Raising a lower bound a few operators at a time: 7 electrons in 5 orbitals of HC≡C···Cl···CHO with Cl 2.98 Å from C2 and 1.88 Å from C5

The reacting complex HC≡C···Cl···CHO, with Cl 2.98 Å from C2 and 1.88 Å from C5, in a straight line. It lies in the xy plane. We keep 7 electrons in 5 localized ROHF/6-31G orbitals of the doublet, and freeze the other 38. Filled in the mean field: 1 = σ(Cl–C5), 2 = p(O), 3 = pz(Cl). Half filled: 4 = sp(C2). Empty: 5 = σ*(Cl–C5).

Let a_p and b_p remove an up and a down electron from orbital p, and E_pq = a_p†a_q + b_p†b_q. Then H = Σ h_pq E_pq + ½ Σ (pq|rs) (E_pq E_rs − δ_qr E_ps) is defined by these rounded integrals, with h_pq = h_qp and (pq|rs) = (qp|rs) = (rs|pq). Any others are set to zero. That can drop small repulsion integrals. With that and the rounding, this H is only a model of the active space. Energies are in millihartree.
h11 = −2841, h22 = −2378, h33 = −2417, h44 = −1530, h55 = −2195, h12 = 80, h14 = −43, h15 = −53, h24 = −9, h25 = −56, h45 = 61
(11|11) = 559, (11|22) = 281, (11|33) = 419, (11|44) = 168, (11|55) = 502, (22|22) = 730, (22|33) = 204, (22|44) = 108, (22|55) = 355, (33|33) = 514, (33|44) = 197, (33|55) = 369, (44|44) = 659, (44|55) = 165, (55|55) = 515
(12|12) = 9, (13|13) = 28, (14|14) = 4, (15|15) = 133, (25|25) = 52, (35|35) = 15, (45|45) = 5
(11|12) = −6, (11|14) = 24, (11|15) = −5, (11|25) = 57, (11|45) = −16, (22|12) = −14, (22|14) = 14, (22|15) = −70, (22|24) = 23, (22|25) = −119, (22|45) = −20, (33|12) = 18, (33|14) = 10, (33|15) = 90, (33|25) = 41, (33|45) = −2, (44|12) = 8, (44|14) = −29, (44|15) = 32, (44|24) = −15, (44|25) = 13, (44|45) = 38, (55|12) = −18, (55|14) = 23, (55|15) = −59, (55|24) = 3, (55|25) = 40, (55|45) = −20
(12|14) = −2, (12|15) = 32, (12|25) = −4, (12|45) = 3, (13|23) = 4, (13|35) = 17, (14|15) = −8, (14|25) = 3, (14|45) = −3, (15|45) = 12, (23|35) = 3, (24|25) = −7

E₀ is the lowest energy of this finite-basis H for 7 electrons with total spin 1/2. ⟨H⟩ is linear in the moments γ_pq = ⟨E_pq⟩ and Γ(pq|rs) = ⟨E_pq E_rs⟩ − δ_qr γ_ps, the spin-free one- and two-electron reduced density matrices (RDMs). As H is real, we can take the state to be real, with γ_pq = γ_qp and Γ(pq|rs) = Γ(rs|pq) = Γ(qp|sr). Minimizing ⟨H⟩ over all values of the moments that meet a chosen set of necessary conditions is a semidefinite program, and gives a lower bound (the variational 2-RDM method, or bootstrap).

Our operators are the excitations E_pq, the triplet excitations M_pq = √6 b_p†a_q, the singlet pairs S_pq = b_q a_p + b_p a_q, the triplet pairs T_pq = √6 a_q a_p, the hole pairs S† and T†, and c_p = √2 a_p and c†. The square roots only clear fractions. Averaging a state over all directions of its spin leaves γ and Γ unchanged, so we always do so, for trial states too. Then γ and Γ determine the averages of our operators' products. Normal ordering gives
⟨E_pq†E_rs⟩ = δ_pr γ_qs + Γ(qp|rs)
⟨M_pq†M_rs⟩ = 3δ_pr γ_qs − Γ(qp|rs) − 2Γ(qs|rp)
⟨S_pq†S_rs⟩ = Γ(pr|qs) + Γ(ps|qr)
⟨T_pq†T_rs⟩ = Γ(pr|qs) − Γ(ps|qr)
For holes, add 2δ_pq w_rs + 2δ_rs w_pq − δ_ps w_rq − δ_rq w_ps to each Γ(pq|rs), where w = δ − γ.

The N-representability conditions that we impose are:
- Sum rules, two for the number of electrons and one for the total spin: Σ γ_pp = 7, Σ_r Γ(pq|rr) = 6γ_pq and Σ Γ(pq|qp) = −12.
- Box bounds: 0 ≤ γ_pp ≤ 2, 0 ≤ Γ(pp|qq) ≤ 4, and any other γ is within ±1 and Γ within ±2.
- ⟨A†A⟩ ≥ 0 for each single operator A above.
- The square O†O has ⟨O†O⟩ ≥ 0 for every real combination O of the operators in a chosen basis, so that their moment matrix ⟨A†B⟩ is positive semidefinite. It has a block for each type of operator, and the constant 1 counts as type E. Complete blocks give the P (S, T), Q (S†, T†) and G (E, M) conditions.

This H is small enough to diagonalize, so we do that first. To make a trial state, we take the main kets of the exact lowest state, and optimize and round their amplitudes. This trial state, which we don't normalize, gives an upper bound. In its kets, pq creates the singlet pair a_p†b_q† + a_q†b_p†, pp creates a_p†b_p†, and a lone p creates a_p†.
ψ = 500|11 22 33 4⟩ − 52|22 33 55 4⟩ − 18|11 33 55 4⟩ − 7|15 22 33 4⟩ − 6|11 22 55 4⟩ + 6|22 33 55 1⟩ + 5|12 33 55 4⟩ − 5|22 33 44 5⟩ − 3|11 33 44 5⟩ − 3|22 33 45 1⟩ + 2|11 25 33 4⟩
Its energy is U ≈ −10531.300, and its correlation energy, counted from its first ket, is 16.3. The orbitals hold 1.98, 2.00, 2.00, 1.00 and 0.03 electrons, each rounded separately. By the gap we mean U minus the lower bound, and by a gain or loss a rise or fall of the lower bound. We also solve with complete blocks beforehand, and use that bound and E₀ to judge our progress and decide when to stop.

We start from an empty basis, and add 26 operators by a quick search that, after each solve, takes the candidate with the highest estimated gain per operator. That gives this basis:
Block E: E11, E12, E14, E15, E22, E25, E44, E45, E51, E52, E54, E55
Block M: M13, M23, M31, M35, M53
Block S†: S11†, S22†, S24†, S25†, S44†, S45†
Block T†: T13†, T23†, T35†
The bound is then −10593.4.

At each step we look for single operators or small groups that would rule out the current minimizer, and shortlist them, mainly by cheap estimates that use ψ. We try each candidate by solving again, and keep the one that raises the bound most per operator. Those that we show or work through are picked afterwards: the winner, and a sample that favours large gains and violations. Choices are made before rounding, and ties or very near ties are broken arbitrarily. Gains, losses and computed bounds follow from the rounded gaps, so a very small gain or loss shows as zero. Moments, matrix entries, weights and other diagnostics are each rounded from unrounded values, so they can disagree in the last digits, or show as zero when small. Numbers are computed in floating point unless they are called proved. Proved bounds are rounded outwards, and the windows between them come from the printed numbers, as do percentages. By the minimizer we mean the optimal moments, taken near their analytic centre if they aren't unique.

The dual solution is a certificate: it writes ⟨H⟩ as the bound plus nonnegative terms, such as weighted squares. A term's slack is its value in ψ, so the slacks add up to the gap and show where the bound, or ψ, falls short. In a tight certificate, an operator's square can therefore have a large weight only if the operator nearly annihilates ψ. A certificate's split into squares isn't unique, so squares that we quote in different places can come from different splits. If a square averages to −v at the minimizer, forcing it up to zero should raise the bound by about kv²/2, where k is its stiffness. A new operator often gains more than that, since it allows other squares too. One extra solve gives the stiffness of every square: 1/k = gᵀ(∇²Φ)⁻¹g, where g is the gradient of that average with respect to the independent moments, and Φ = −μ Σ log det is the interior-point solver's barrier, summed over the blocks and scalar inequalities, at the central path's point with μ = gap/200. These estimates can be a poor guide, so we leave them out at steps where box bounds account for much of the gap, and out of a step's table, or its set of worked examples, if that has an estimate far above the gap.

Step 1. The gap is 62.1. We try 23 candidates, and show 12.
Slack in each block or other part of the certificate, leaving out any that rounds to zero: box bounds 8, single operators 2, E 46, M 2, S† 4.
Terms with most slack, taking at most one from each block: the square of E12 + 0.95 E15 + 0.33 E44 + 0.3 E51 + … with weight 104 has 20; 7.2(1 + γ24) has 7.
(a) The minimizer has γ14 = −0.20 (0.00 in ψ; coefficient −86 in ⟨H⟩, counting every term with this moment), Γ(14|22) = 0.20 (0.00 in ψ; coefficient 28 in ⟨H⟩), γ22 = 1.96, γ44 = 1.08, Γ(14|41) = −0.99 and Γ(22|22) = 1.93. For O = E14 − 0.5 E22 + 1,
⟨O†O⟩ = [γ44 + Γ(14|41)] + 0.25[γ22 + Γ(22|22)] + 1 − Γ(14|22) + 2γ14 − γ22 = 0.09 + 0.97 + 1.00 − 0.20 − 0.40 − 1.96 = −0.50, against 0.013 in ψ.
Adding the constant would give the enlarged matrix the lowest eigenvalue −0.29, whose eigenvector's square has stiffness 16, which suggests a gain of 0.7. It gains 26.4.
(b) The minimizer has Γ(24|44) = −1.00 (0.00 in ψ; coefficient −30 in ⟨H⟩), γ24 = −1 (0.00 in ψ; coefficient −18 in ⟨H⟩), Γ(24|42) = −1.04 and Γ(44|44) = 0.17. For O = E42 + 0.9 E44,
⟨O†O⟩ = [γ22 + Γ(24|42)] + 0.81[γ44 + Γ(44|44)] + 1.8[γ24 + Γ(24|44)] = 0.92 + 1.01 − 3.60 = −1.67, against 1.8 in ψ.
Adding E42 would give eigenvalue −1.4 and stiffness 3.8, so we expect 3.7. It gains 7.2.
(c) The minimizer has Γ(14|33) = −2 (0.00 in ψ; coefficient 20 in ⟨H⟩), γ11 = 1.91, Γ(11|33) = 3.62, Γ(13|31) = −1.83, Γ(13|34) = 0, Γ(33|44) = 1.99 and Γ(34|43) = −1.03. For O = M31 − M34,
⟨O†O⟩ = [3γ11 − 2Γ(11|33) − Γ(13|31)] + [3γ44 − 2Γ(33|44) − Γ(34|43)] − 2[3γ14 − Γ(13|34) − 2Γ(14|33)] = 0.32 + 0.29 − 6.80 = −6.19, against less than 0.01 in ψ.
Adding M34 would give eigenvalue −3.1 and stiffness 0.059, so we expect 0.3. It gains 0.0.
Gains from other candidates: E21 → 21.7; E33 → 26.4; M12 and M22 → 20.5; M32 → 20.9; M43 → 0.0; S14† → 3.9; S55† → 22.6; c1† and c2† → 19.6; c2† and c4† → 6.0.
We keep the constant.

Step 2. The gap is 35.7. We try 22 candidates.
Terms with most slack: the square of E15 − 0.33 E55 − 0.28 E22 + 0.89 + … with weight 255 has 10; 7.7(1 + γ24) has 8; the square of S22† + 0.97 S11† − 0.15 S25† − 0.08 S45† + … with weight 42 has 3.1.
As a check, we then solve for each operator not yet in block E, with these gains: E13 → 0.0; E21 → 4.6; E23 → 0.0; E24 → 8.8; E31 → 0.0; E32 → 0.0; E33 → 0.0; E34 → 0.0; E35 → 0.0; E41 → 1.5; E42 → 7.8; E43 → 0.0; E53 → 0.0.
And for each not yet in block M: M11 → 0.0; M12 → 0.0; M14 → 0.0; M15 → 0.0; M21 → 0.0; M22 → 0.0; M24 → 0.0; M25 → 0.0; M32 → 1.7; M33 → 0.0; M34 → 0.0; M41 → 0.0; M42 → 0.0; M43 → 0.0; M44 → 0.0; M45 → 0.0; M51 → 0.0; M52 → 0.0; M54 → 0.0; M55 → 0.0.
And for each not yet in block S†: S12† → 3.5; S13† → 0.0; S14† → 0.8; S15† → 2.0; S23† → 0.0; S33† → 1.2; S34† → 0.0; S35† → 0.0; S55† → 17.9.
The best of these is also the best of our candidates. We keep S55†, which puts a singlet pair into σ*(Cl–C5). To see why S11† and S55† go together, note that S11†|22 33 55 4⟩ = S55†|11 22 33 4⟩. These kets have amplitudes −52 and 500 in ψ, so they cancel in S11† + 0.1 S55†. Its square averages to 0.00046 in ψ, against 0.043 for S11† alone. The new certificate has S55† in the square of S11† + 0.49 S22† + 0.17 S55† − 0.09 S25† + …, with weight 117, and its cross terms with S55† supply 80 of the coefficient 133 of Γ(15|15) in ⟨H⟩.

Step 3. The gap is 17.76. We try 22 candidates, and show 8.
Slack by part: box bounds 8.0, single operators 0.3, E 5.8, M 2.1, S† 1.6.
(a) The minimizer has Γ(24|44) = −1.00 (0.00 in ψ; coefficient −30 in ⟨H⟩), γ44 = 1.01, Γ(22|44) = 2.01, Γ(24|42) = −1.00 and Γ(44|44) = 0.02. For O = M24 − 0.6 M44,
⟨O†O⟩ = [3γ44 − 2Γ(22|44) − Γ(24|42)] + 0.36[3γ44 − 3Γ(44|44)] + 3.6Γ(24|44) = 0.01 + 1.07 − 3.60 = −2.52, against 1.1 in ψ.
Adding M24 and M44 gains 7.70, though neither helps alone.
(b) The minimizer has Γ(24|55) = −1.10 (0.00 in ψ; coefficient 6 in ⟨H⟩), γ55 = 0.06 and Γ(55|55) = 0.01. For O = E24 + E55,
⟨O†O⟩ = [γ44 + Γ(24|42)] + [γ55 + Γ(55|55)] + 2Γ(24|55) = 0.01 + 0.07 − 2.20 = −2.12, against 0.05 in ψ.
Adding E24 would constrain γ24, whose box-bound term has slack 8.0. It gains 8.46.
Gains from other candidates: E42 → 7.82; M43 → 0.00; S12† → 2.62; T25 and T45 → 7.04; T34† → 0.00; c2† and c4† → 7.70.
We keep E24, which moves an electron from sp(C2) to p(O). Since E24 puts an electron into the nearly full p(O), it nearly annihilates ψ, and its square averages to only 0.0015 there. The new certificate has E24 in the square of E24 − 0.38 E44 − 0.15 E22 + 0.75 + …, with weight 27, and its cross terms with E24 supply −20 of the coefficient −30 of Γ(24|44) in ⟨H⟩.

Step 4. The gap is 9.30. We try 22 candidates, and show 10.
(a) The minimizer has Γ(12|25) = 0.12 (0.02 in ψ; coefficient −8 in ⟨H⟩), γ11 = 1.96, γ15 = 0.01, γ55 = 0.05, Γ(12|21) = −1.95 and Γ(25|52) = −0.04. For O = E21 − E25,
⟨O†O⟩ = [γ11 + Γ(12|21)] + [γ55 + Γ(25|52)] − 2[γ15 + Γ(12|25)] = 0.01 + 0.01 − 0.26 = −0.24, against 0.006 in ψ.
Adding E21 would give eigenvalue −0.15 and stiffness 0.38, so we expect less than 0.01. It gains 3.96.
(b) The minimizer has Γ(12|25) = 0.12 (0.02 in ψ; coefficient −8 in ⟨H⟩) and Γ(15|22) = 0.02 (−0.04 in ψ; coefficient −140 in ⟨H⟩). For A = S12† and B = S25†,
⟨A†A⟩ = 2 − γ11 − γ22 + Γ(11|22) + Γ(12|21) = 0
⟨A†B⟩ = −γ15 + Γ(12|25) + Γ(15|22) = 0.13, ⟨B†B⟩ = 2 − γ22 − γ55 + Γ(22|55) + Γ(25|52) = 0.01
So O = A − B has ⟨O†O⟩ = −0.25, against less than 0.001 in ψ.
Adding S12† would give eigenvalue −0.18 and stiffness 0.42, so we expect 0.01. It gains 2.45.
(c) The minimizer has γ12 = −0.04 (0.00 in ψ; coefficient 160 in ⟨H⟩) and γ55 = 0.054 (0.025 in ψ). For A = T15† and B = T25†,
⟨A†A⟩ = 6 − 3γ11 − 3γ55 + Γ(11|55) − Γ(15|51) = 0
⟨A†B⟩ = −3γ12 + Γ(12|55) − Γ(15|52) = 0.10, ⟨B†B⟩ = 6 − 3γ22 − 3γ55 + Γ(22|55) − Γ(25|52) = 0
So O = A − B has ⟨O†O⟩ = −0.20, against 0.001 in ψ.
Adding T15† and T25† would give eigenvalue −0.10 and stiffness 320, so we expect 1.6. They gain 2.45, though neither helps alone.
Gains from other candidates: E42 → 0.27; M12 and M22 → 3.02; M21 and M22 → 2.00; M32 → 1.26; S11, S33 and S55 → 1.10; S14† → 0.80; S15† → 1.30.
We keep E21, which moves an electron from σ(Cl–C5) to p(O). Since E21 puts an electron into the nearly full p(O), it nearly annihilates ψ, and its square averages to only 0.0031 there. The new certificate has E21 in the square of E21 + 0.86 E22 − 0.85 E12 − 2.06 + …, with weight 66.

Step 5. The gap is 5.34. We try 22 candidates.
Slack by part: single operators 0.2, E 3.7, M 0.8, S† 0.6.
The off-diagonal moments that lower the minimizer's energy most, relative to ψ, are Γ(15|15) = −0.24 (−0.21 in ψ; coefficient 133 in ⟨H⟩), Γ(22|25) = 0.023 (0.008 in ψ; coefficient −238 in ⟨H⟩) and Γ(22|24) = −0.06 (0.00 in ψ; coefficient 46 in ⟨H⟩).
As a check, we then solve for each operator not yet in block E, with these gains: E13 → 0.00; E23 → 0.00; E31 → 0.00; E32 → 0.00; E33 → 0.00; E34 → 0.00; E35 → 0.00; E41 → 0.68; E42 → 0.23; E43 → 0.00; E53 → 0.00.
And for each not yet in block M: M11 → 0.00; M12 → 0.00; M14 → 0.00; M15 → 0.00; M21 → 0.00; M22 → 0.00; M24 → 0.00; M25 → 0.00; M32 → 0.01; M33 → 0.00; M34 → 0.00; M41 → 0.00; M42 → 0.00; M43 → 0.00; M44 → 0.00; M45 → 0.00; M51 → 0.00; M52 → 0.00; M54 → 0.00; M55 → 0.00.
And for each not yet in block S†: S12† → 0.45; S13† → 0.00; S14† → 0.43; S15† → 0.85; S23† → 0.00; S33† → 0.86; S34† → 0.00; S35† → 0.00.
The best of these is also the best of our candidates. We keep S33†, which puts a singlet pair into pz(Cl). The new certificate has S33† in the square of S33† + 0.17 S11† + 0.11 S25† + 0.04 S55†, with weight 69, and its cross terms with S33† supply 10 of the coefficient 15 of Γ(35|35) in ⟨H⟩.

Step 6. The gap is 4.48. We try 22 candidates, and show 12.
Terms with most slack: the square of E15 − 0.63 E22 − 0.48 E55 + 1.62 + … with weight 150 has 1.3; the square of S11† + 0.54 S22† + 0.25 S44† + 0.15 S55† + … with weight 135 has 0.39.
(a) The minimizer has Γ(11|15) = −0.028 (−0.022 in ψ; coefficient −10 in ⟨H⟩) and Γ(15|15) = −0.24 (−0.21 in ψ; coefficient 133 in ⟨H⟩). For A = S11†, B = S15† and C = S55†,
⟨A†A⟩ = 4 − 4γ11 + 2Γ(11|11) = 0.060
⟨A†B⟩ = −2γ15 + 2Γ(11|15) = −0.024, ⟨B†B⟩ = 2 − γ11 − γ55 + Γ(11|55) + Γ(15|51) = 0.015
⟨A†C⟩ = 2Γ(15|15) = −0.48, ⟨B†C⟩ = −2γ15 + 2Γ(15|55) = 0.06, ⟨C†C⟩ = 4 − 4γ55 + 2Γ(55|55) = 3.90
So O = A + 0.7B + 0.1C has ⟨O†O⟩ = −0.015, against 0.0005 in ψ.
Adding S15† would give eigenvalue −0.020 and stiffness 1600, so we expect 0.32. It gains 0.71.
(b) The minimizer has Γ(15|15) = −0.24 (−0.21 in ψ; coefficient 133 in ⟨H⟩) and Γ(11|55) = 0.015 (0.007 in ψ). For A = M15 and B = M51,
⟨A†A⟩ = 3γ55 − 2Γ(11|55) − Γ(15|51) = 0.065
⟨A†B⟩ = −3Γ(15|15) = 0.72, ⟨B†B⟩ = 3γ11 − 2Γ(11|55) − Γ(15|51) = 5.88
So O = A − 0.1B has ⟨O†O⟩ = −0.020, against 0.0015 in ψ.
Adding M15 and M51 would give eigenvalue −0.024 and stiffness 1700, so we expect 0.49. They gain 0.57, though neither helps alone.
(c) The minimizer has γ14 = 0.023 (−0.001 in ψ; coefficient −86 in ⟨H⟩) and Γ(15|45) = −0.06 (−0.01 in ψ; coefficient 24 in ⟨H⟩). For A = S11†, B = S14† and C = S55†,
⟨A†A⟩ = 4 − 4γ11 + 2Γ(11|11) = 0.060
⟨A†B⟩ = −2γ14 + 2Γ(11|14) = −0.028, ⟨B†B⟩ = 2 − γ11 − γ44 + Γ(11|44) + Γ(14|41) = 0.01
⟨A†C⟩ = 2Γ(15|15) = −0.48, ⟨B†C⟩ = 2Γ(15|45) = −0.12, ⟨C†C⟩ = 4 − 4γ55 + 2Γ(55|55) = 3.90
So O = A + 0.9B + 0.2C has ⟨O†O⟩ = −0.062, against 0.043 in ψ.
Adding S14† would give eigenvalue −0.044 and stiffness 3.5, so we expect less than 0.01. It gains 0.30.
Gains from other candidates: E41 → 0.58; E42 → 0.16; M11, M15 and M21 → 1.04; M14, M24 and M33 → 0.00; M24 and M33 → 0.00; S11, S14 and S55 → 0.39; S11 and S55 → 0.26; S12† → 0.55; T34† → 0.00.
We keep S15†, which puts a singlet pair into σ(Cl–C5) and σ*(Cl–C5). The new certificate has S15† in the square of S11† − 0.87 S22† + 0.86 S44† + 0.71 S15† + 0.07 S55† + …, with weight 22, and its cross terms with S15† supply −66 of the coefficient −106 of γ15 in ⟨H⟩.

Step 7. The gap is 3.77. We try 21 candidates, and show 11.
(a) The minimizer has Γ(14|25) = −0.14 (0.00 in ψ; coefficient 6 in ⟨H⟩). For A = S12† and B = S45†,
⟨A†A⟩ = 2 − γ11 − γ22 + Γ(11|22) + Γ(12|21) = 0.002
⟨A†B⟩ = Γ(14|25) + Γ(15|24) = −0.13, ⟨B†B⟩ = 2 − γ44 − γ55 + Γ(44|55) + Γ(45|54) = 0.98
So O = A + 0.1B has ⟨O†O⟩ = −0.014, against 0.010 in ψ.
Adding S12† would give eigenvalue −0.029 and stiffness 0.20, so we expect less than 0.01. It gains 0.46.
(b) The minimizer has γ24 = −0.05 (0.00 in ψ; coefficient −18 in ⟨H⟩). For A = T23† and B = T34†,
⟨A†A⟩ = 6 − 3γ22 − 3γ33 + Γ(22|33) − Γ(23|32) = 0
⟨A†B⟩ = 3γ24 + Γ(23|34) − Γ(24|33) = −0.047, ⟨B†B⟩ = 6 − 3γ33 − 3γ44 + Γ(33|44) − Γ(34|43) = 0.00
So O = A + B has ⟨O†O⟩ = −0.094, against 0.0004 in ψ.
Adding T34† would give eigenvalue −0.049 and stiffness 0.0094, so we expect less than 0.01. It gains 0.00. The new minimizer satisfies this square mainly by moving Γ(23|34) from 0 to 0.047.
Gains from other candidates: E41 → 0.44; E42 → 0.06; M15 and M51 → 0.57; M24 and M33 → 0.00; M34 → 0.00; M43 → 0.00; S11, S14 and S55 → 0.44; S11, S45 and S55 → 0.28; S11 and S55 → 0.27.
We keep S12†, which puts a singlet pair into σ(Cl–C5) and p(O). The new certificate has S12† in the square of S12† − 0.96 S33† − 0.9 S22† + 0.72 S15† + …, with weight 17, and its cross terms with S12† supply 24 of the coefficient 114 of Γ(11|25) in ⟨H⟩.

Step 8. The gap is 3.31. We try 17 candidates, and show 10.
Slack by part: single operators 0.22, E 2.55, M 0.05, S† 0.49.
Terms with most slack: the square of E15 + 0.95 E45 − 0.95 E14 + 1.04 + … with weight 33 has 1.1; the square of S11† + 0.86 S22† + 0.16 S33† + 0.16 S55† + … with weight 113 has 0.26.
(a) The minimizer has γ14 = 0.005 (−0.001 in ψ; coefficient −86 in ⟨H⟩) and Γ(15|45) = −0.06 (−0.01 in ψ; coefficient 24 in ⟨H⟩). For A = S14†, B = S11† and C = S55†,
⟨A†A⟩ = 2 − γ11 − γ44 + Γ(11|44) + Γ(14|41) = 0.001
⟨A†B⟩ = −2γ14 + 2Γ(11|14) = −0.017, ⟨B†B⟩ = 4 − 4γ11 + 2Γ(11|11) = 0.053
⟨A†C⟩ = 2Γ(15|45) = −0.12, ⟨B†C⟩ = 2Γ(15|15) = −0.46, ⟨C†C⟩ = 4 − 4γ55 + 2Γ(55|55) = 3.92
So O = A + 0.9B + 0.1C has ⟨O†O⟩ = −0.054, against 0.012 in ψ.
Adding S14† would give eigenvalue −0.040 and stiffness 74, so we expect 0.06. It gains 0.61.
(b) The minimizer has Γ(14|25) = −0.09 (0.00 in ψ; coefficient 6 in ⟨H⟩). For A = E25, B = E41 and C = E52,
⟨A†A⟩ = γ55 + Γ(25|52) = 0.0060
⟨A†B⟩ = Γ(14|25) = −0.095, ⟨B†B⟩ = γ11 + Γ(14|41) = 0.98
⟨A†C⟩ = Γ(25|25) = −0.093, ⟨B†C⟩ = Γ(14|52) = 0.01, ⟨C†C⟩ = γ22 + Γ(25|52) = 1.97
So O = A + 0.1B + 0.05C has ⟨O†O⟩ = −0.0075, against 0.011 in ψ.
Adding E41 would give eigenvalue −0.012 and stiffness 2200, so we expect 0.16. It gains 0.38.
(c) The minimizer has γ14 = 0.005 (−0.001 in ψ; coefficient −86 in ⟨H⟩). For A = E31 and B = E34,
⟨A†A⟩ = γ11 + Γ(13|31) = 0.000
⟨A†B⟩ = γ14 + Γ(13|34) = 0.0047, ⟨B†B⟩ = γ44 + Γ(34|43) = 0.000
So O = A − B has ⟨O†O⟩ = −0.0094, against 0.00043 in ψ.
Adding E31 and E34 would give eigenvalue −0.0042 and stiffness 0.0083, so we expect less than 0.01. They gain 0.00.
Gains from other candidates: E32 and E34 → 0.00; E34 and E35 → 0.00; M15 and M51 → 0.55; M24 and M33 → 0.00; S11, S14 and S55 → 0.45; S11, S22 and S55 → 0.68; T34† → 0.00.
We keep S14†, which puts a singlet pair into σ(Cl–C5) and sp(C2). The new certificate has S14† in the square of S14† + 0.76 S25† − 0.25 S15† − 0.18 S44† + …, with weight 28, and its cross terms with S14† supply −20 of the coefficient −58 of Γ(14|44) in ⟨H⟩.

Step 9. The gap is 2.702. We try 21 candidates, and show 10.
(a) The minimizer has Γ(12|33) = −0.018 (−0.005 in ψ; coefficient 36 in ⟨H⟩). For A = S13† and B = S23†,
⟨A†A⟩ = 2 − γ11 − γ33 + Γ(11|33) + Γ(13|31) = 0
⟨A†B⟩ = −γ12 + Γ(12|33) + Γ(13|32) = −0.0021, ⟨B†B⟩ = 2 − γ22 − γ33 + Γ(22|33) + Γ(23|32) = 0
So O = A + B has ⟨O†O⟩ = −0.0042, against 0 in ψ.
Adding S13† and S23† would give eigenvalue −0.0021 and stiffness 6000, so we expect 0.013. They gain 0.016, though neither helps alone.
(b) The minimizer has Γ(14|33) = −0.082 (0.00 in ψ; coefficient 20 in ⟨H⟩), γ11 = 1.974, γ14 = −0.042, γ44 = 1.003, Γ(11|33) = 3.948, Γ(13|31) = −1.974, Γ(13|34) = 0, Γ(33|44) = 2.005 and Γ(34|43) = −1.003. For O = M31 − M34,
⟨O†O⟩ = [3γ11 − 2Γ(11|33) − Γ(13|31)] + [3γ44 − 2Γ(33|44) − Γ(34|43)] − 2[3γ14 − Γ(13|34) − 2Γ(14|33)] = 0.000 + 0.002 − 0.076 = −0.074, against 0.0013 in ψ.
Adding M34 would give eigenvalue −0.039 and stiffness 0.0068, so we expect less than 0.001. It gains 0.000. The new minimizer satisfies this square mainly by moving Γ(13|34) from 0 to 0.038.
(c) The minimizer has Γ(14|25) = −0.08 (0.00 in ψ; coefficient 6 in ⟨H⟩). For A = E25, B = E41 and C = E52,
⟨A†A⟩ = γ55 + Γ(25|52) = 0.0050
⟨A†B⟩ = Γ(14|25) = −0.082, ⟨B†B⟩ = γ11 + Γ(14|41) = 0.99
⟨A†C⟩ = Γ(25|25) = −0.092, ⟨B†C⟩ = Γ(14|52) = 0.00, ⟨C†C⟩ = γ22 + Γ(25|52) = 1.97
So O = A + 0.1B + 0.05C has ⟨O†O⟩ = −0.0058, against 0.011 in ψ.
Adding E41 would give eigenvalue −0.010 and stiffness 1400, so we expect 0.070. It gains 0.173.
Gains from other candidates: M11 and M22 → 0.679; M14 and M33 → 0.000; M32 → 0.015; S11, S14 and S55 → 0.239; S11 and S55 → 0.114; S34† and S35† → 0.000; T34† → 0.000.
We keep M11 and M22.

Step 10. The gap is 2.023. We try 28 candidates, and show 6.
Terms with most slack: the square of S44† + 0.95 S25† + 0.91 S14† − 0.82 S12† + … with weight 17 has 0.6; the square of E15 + 0.82 E44 − 0.59 E55 + 1.03 + … with weight 80 has 0.5.
add | lowest eigenvector of the enlarged matrix | eigenvalue −v | eigenvector's square in ψ | k | kv²/2 | gain
E42 | 0.8 E15 − 0.5 E45 − 0.1 E44 − 0.05 E42 + … | −0.0023 | 0.0065 | 6100 | 0.016 | 0.066
M14 | 0.9 M11 + 0.4 M14 + 0.2 M22 | −0.010 | 0.0038 | 3900 | 0.20 | 0.400
M15, M44, M51 | M15 − 0.1 M51 − 0.08 M11 + 0.05 M44 + … | −0.017 | 0.0068 | 1500 | 0.22 | 0.418
M21 | 0.8 M11 − 0.6 M21 + 0.07 M22 | −0.013 | 0.0024 | 1500 | 0.13 | 0.253
T15†, T25† | 0.7 T15† − 0.7 T25† | −0.012 | 0.0003 | 1900 | 0.14 | 0.245
T34† | 0.7 T34† − 0.7 T35† + 0.2 T23† − 0.06 T13† | −0.014 | 0.0002 | 0.0051 | <0.001 | 0.000
We keep M14, which moves an electron from sp(C2) to σ(Cl–C5) and flips its spin. The new certificate has M14 in the square of M11 + 0.53 M22 + 0.14 M14, with weight 117.

Step 11. The gap is 1.623. We try 25 candidates, and show 9.
(a) The minimizer has Γ(11|12) = −0.006 (−0.001 in ψ; coefficient −12 in ⟨H⟩). For A = M11 and B = M21,
⟨A†A⟩ = 3γ11 − 3Γ(11|11) = 0.002
⟨A†B⟩ = −3Γ(11|12) = 0.019, ⟨B†B⟩ = 3γ11 − 2Γ(11|22) − Γ(12|21) = 0.013
So O = A − 0.8B has ⟨O†O⟩ = −0.020, against 0.0040 in ψ.
Adding M21 would give eigenvalue −0.013 and stiffness 1600, so we expect 0.14. It gains 0.267.
(b) The minimizer has γ14 = −0.06 (0.00 in ψ; coefficient −86 in ⟨H⟩). For A = T13† and B = T34†,
⟨A†A⟩ = 6 − 3γ11 − 3γ33 + Γ(11|33) − Γ(13|31) = 0.00
⟨A†B⟩ = 3γ14 + Γ(13|34) − Γ(14|33) = −0.059, ⟨B†B⟩ = 6 − 3γ33 − 3γ44 + Γ(33|44) − Γ(34|43) = 0
So O = A + B has ⟨O†O⟩ = −0.12, against less than 0.001 in ψ.
Adding T34† would give eigenvalue −0.071 and stiffness 0.0041, so we expect less than 0.001. It gains 0.000. The new minimizer satisfies this square mainly by moving Γ(13|34) from 0 to 0.059.
Gains from other candidates: E42 → 0.103; M12 → 0.089; M33 → 0.000; M42 → 0.024; M51 → 0.142; M55 → 0.215; S11 and S55 → 0.022.
We keep M21, which moves an electron from σ(Cl–C5) to p(O) and flips its spin. The new certificate has M21 in the square of M11 + 0.66 M22 + 0.14 M14 − 0.12 M21, with weight 124.

Step 12. The gap is 1.356. We try 25 candidates, and show 10.
(a) The minimizer has Γ(15|51) = 0.0002 (−0.0031 in ψ; coefficient 133 in ⟨H⟩) and Γ(25|52) = −0.0201 (−0.0225 in ψ; coefficient 52 in ⟨H⟩). For A = M11, B = M22 and C = M55,
⟨A†A⟩ = 3γ11 − 3Γ(11|11) = 0.002
⟨A†B⟩ = −Γ(11|22) − 2Γ(12|21) = −0.0012, ⟨B†B⟩ = 3γ22 − 3Γ(22|22) = 0.001
⟨A†C⟩ = −Γ(11|55) − 2Γ(15|51) = −0.009, ⟨B†C⟩ = −Γ(22|55) − 2Γ(25|52) = −0.007, ⟨C†C⟩ = 3γ55 − 3Γ(55|55) = 0.016
So O = A + B + 0.7C has ⟨O†O⟩ = −0.014, against 0.0010 in ψ.
Adding M55 would give eigenvalue −0.0059 and stiffness 4600, so we expect 0.080. It gains 0.233.
(b) The minimizer has Γ(15|24) = 0.04 (0.00 in ψ; coefficient 0 in ⟨H⟩) and Γ(15|15) = −0.214 (−0.205 in ψ; coefficient 133 in ⟨H⟩). For A = E15, B = E51, C = E42 and D = E11,
⟨A†A⟩ = γ55 + Γ(15|51) = 0.02664
⟨A†B⟩ = Γ(15|15) = −0.21407, ⟨B†B⟩ = γ11 + Γ(15|51) = 1.976
⟨A†C⟩ = Γ(15|24) = 0.0422, ⟨B†C⟩ = Γ(15|42) = −0.003, ⟨C†C⟩ = γ22 + Γ(24|42) = 1.00
⟨A†D⟩ = γ15 + Γ(11|15) = −0.0854, ⟨B†D⟩ = Γ(11|15) = −0.045, ⟨C†D⟩ = Γ(11|24) = −0.06, ⟨D†D⟩ = γ11 + Γ(11|11) = 3.95
So O = A + 0.11B − 0.04C + 0.02D has ⟨O†O⟩ = −0.00023, against 0.0024 in ψ.
Adding E42 would give eigenvalue −0.0023 and stiffness 14000, so we expect 0.037. It gains 0.085.
Gains from other candidates: M15 → 0.143; M25 → 0.064; M33 → 0.001; M34 → 0.000; M41 → 0.020; M42 → 0.006; S14, S44 and S55 → 0.010; T34† → 0.000.
We keep M55, which flips the spin in σ*(Cl–C5). The new certificate has M55 in the square of M11 + 0.67 M22 + 0.21 M55 + 0.15 M14 + …, with weight 109.

In tables, O combines the new operators, and perhaps some already in the basis, so that its square has a negative average at the minimizer.

Steps 13 to 16, showing only what we keep:
step | gap | add | O | ⟨O†O⟩ | in ψ | gain
13 | 1.123 | E41 | E45 − 0.1 E41 | −0.015 | 0.022 | 0.143
14 | 0.980 | M51 | M11 − 0.3 M21 + 0.1 M14 − 0.016 M51 | −0.00039 | 0.00026 | 0.063
15 | 0.917 | M41 | M11 + 0.6 M22 + 0.3 M55 + 0.1 M14 − 0.02 M41 | −0.00080 | 0.0018 | 0.062
16 | 0.855 | E42 | E15 + 0.15 E14 + 0.11 E51 − 0.02 E42 + 0.012 E52 + 0.01 E11 | −0.00019 | 0.00093 | 0.032

Step 17. The gap is 0.823. We try 31 candidates, and show 7.
Gains from some candidates: E31 and E34 → 0.000; E31, E34 and E35 → 0.000; M15 → 0.010; M32 → 0.017; M33 → 0.004; M45 → 0.023; S11, S44 and S55 → 0.015.
A larger group can help where its members can't. So when progress is slow, we may also add many of a block's operators at once, and repeatedly drop those that the certificate needs least. Of the groups along the way that are small enough for one step (never over 14) and keep over 15% of the gain that the pruning starts with, we take the one that gains most per operator. Blocks that are hardly violated or lack fewer than four operators are left out. A dash means that the operators added gain too little to be worth pruning, or that pruning left no such group.
block | lowest eigenvalue if complete | missing operators | gain from all | group left by pruning | its gain | per operator
E | −0.020 | 9 | 0.018 | – | – | –
M | −0.029 | 13 | 0.497 | M15, M44 | 0.196 | 0.098
S | −0.027 | 15 | 0.133 | S11, S12, S14, S22, S33, S55 | 0.100 | 0.017
S† | −0.019 | 4 | 0.019 | – | – | –
T† | −0.021 | 7 | 0.015 | – | – | –
We keep M15 and M44.

With 19 operators added, the bound is −10531.927 and the gap is 0.627. We stop here to keep the program small.

To judge what completing one block would gain, we can add up kv²/2 over the negative eigenvectors that it would have at the last minimizer:
block | lowest eigenvalue | Σ kv²/2 | gain
E | −0.016 | <0.001 | 0.010
M | −0.023 | <0.001 | 0.301
S | −0.045 | 0.056 | 0.166
S† | −0.014 | <0.001 | 0.008
T | 0.0064 | 0 | 0.000
T† | −0.019 | 0.013 | 0.042
Completing every block, which gives all of P, Q and G, would leave a gap of 0.172. Adding the T1 and T2 conditions as well, ⟨O†O + OO†⟩ ≥ 0 for every cubic O, would leave 0.026.

To see which of the first 16 choices still matter, we take each out of the final basis in turn:
operators | gain when added | loss if removed now
1 | 26.4 | 0.179
S55† | 17.9 | 6.48
E24 | 8.46 | 0.287
E21 | 3.96 | 0.268
S33† | 0.86 | 0.593
S15† | 0.71 | 0.222
S12† | 0.46 | 0.247
S14† | 0.61 | 0.265
M11, M22 | 0.679 | 1.030
M14 | 0.400 | 0.174
M21 | 0.267 | 0.304
M55 | 0.233 | 0.223
E41 | 0.143 | 0.059
M51 | 0.063 | 0.194
M41 | 0.062 | 0.006
E42 | 0.032 | 0.030

A cheaper search takes the candidate with the highest score per operator at each step, without trying the others. Let −v be the lowest eigenvalue that the candidate's block would have at the minimizer, and s the average in ψ of that eigenvector's square. To offset the factors √6, we divide the violations in blocks M, T and T† by 3 before comparing them. From the same start, each score picks up to 13 operators, and stops sooner if it finds no candidate that fits. These are its picks, and the gap after each:
By the violation v: E33 → 35.7; E24 → 26.85; S55† → 9.30; S12† → 6.85; S14† → 5.86; S33† → 4.78; E32 and E34 → 4.78; E31 → 4.46; S15† → 3.70; E41 → 3.47; E35 → 3.47; E21 → 2.525.
By the relative violation v/(v + s): T34† → 62.1; M34 → 61.9; M32 → 40.9; S15† → 34.7; S12† → 33.2; S14† → 24.91; S33† → 22.98; E21 → 22.06; S55† → 3.91; E33 → 3.23; E24 → 2.681; S23† and S35† → 2.674.
By their product v²/(v + s): E33 → 35.7; E24 → 26.85; S55† → 9.30; S12† → 6.85; S14† → 5.86; S33† → 4.78; E32 and E34 → 4.78; E31 → 4.46; S15† → 3.70; E35 → 3.70; E21 → 2.697; E41 → 2.525.
The search above left 1.123 after 13 operators.

The sum-of-squares certificate for the conditions that we chose, rounded to rational numbers and verified in exact arithmetic, proves E₀ ≥ −10531.927. These are some of its main squares:
weight | operator | slack
242 | E15 − 0.15 E22 − 0.14 E55 + 0.42 + … | 0.06
213 | S22† − 0.34 S25† + 0.15 S11† − 0.11 S12† + … | 0.004
161 | E21 − 0.38 E11 − 0.37 E12 + 0.96 + … | 0.03
139 | E44 − 0.39 E55 − 0.38 E11 + 0.27 E45 + … | 0.17
113 | S11† + 0.4 S25† + 0.16 S14† − 0.14 S12† + … | 0.03
39 | M15 + 0.61 M22 + 0.29 M55 + 0.14 M21 + … | 0.10
The sum E11 + E55 counts the electrons in σ(Cl–C5) and σ*(Cl–C5) together, and that number fluctuates much less than its parts: its variance is 0.0062 in ψ, against 0.050 for E55 alone.

With the trial state, we have proved −10531.927 ≤ E₀ ≤ −10531.299, a window of 0.628, or 3.9% of ψ's correlation energy. Our earlier diagonalization gave E₀ ≈ −10531.326, so the lower bound is off by 0.601 and the upper by 0.027.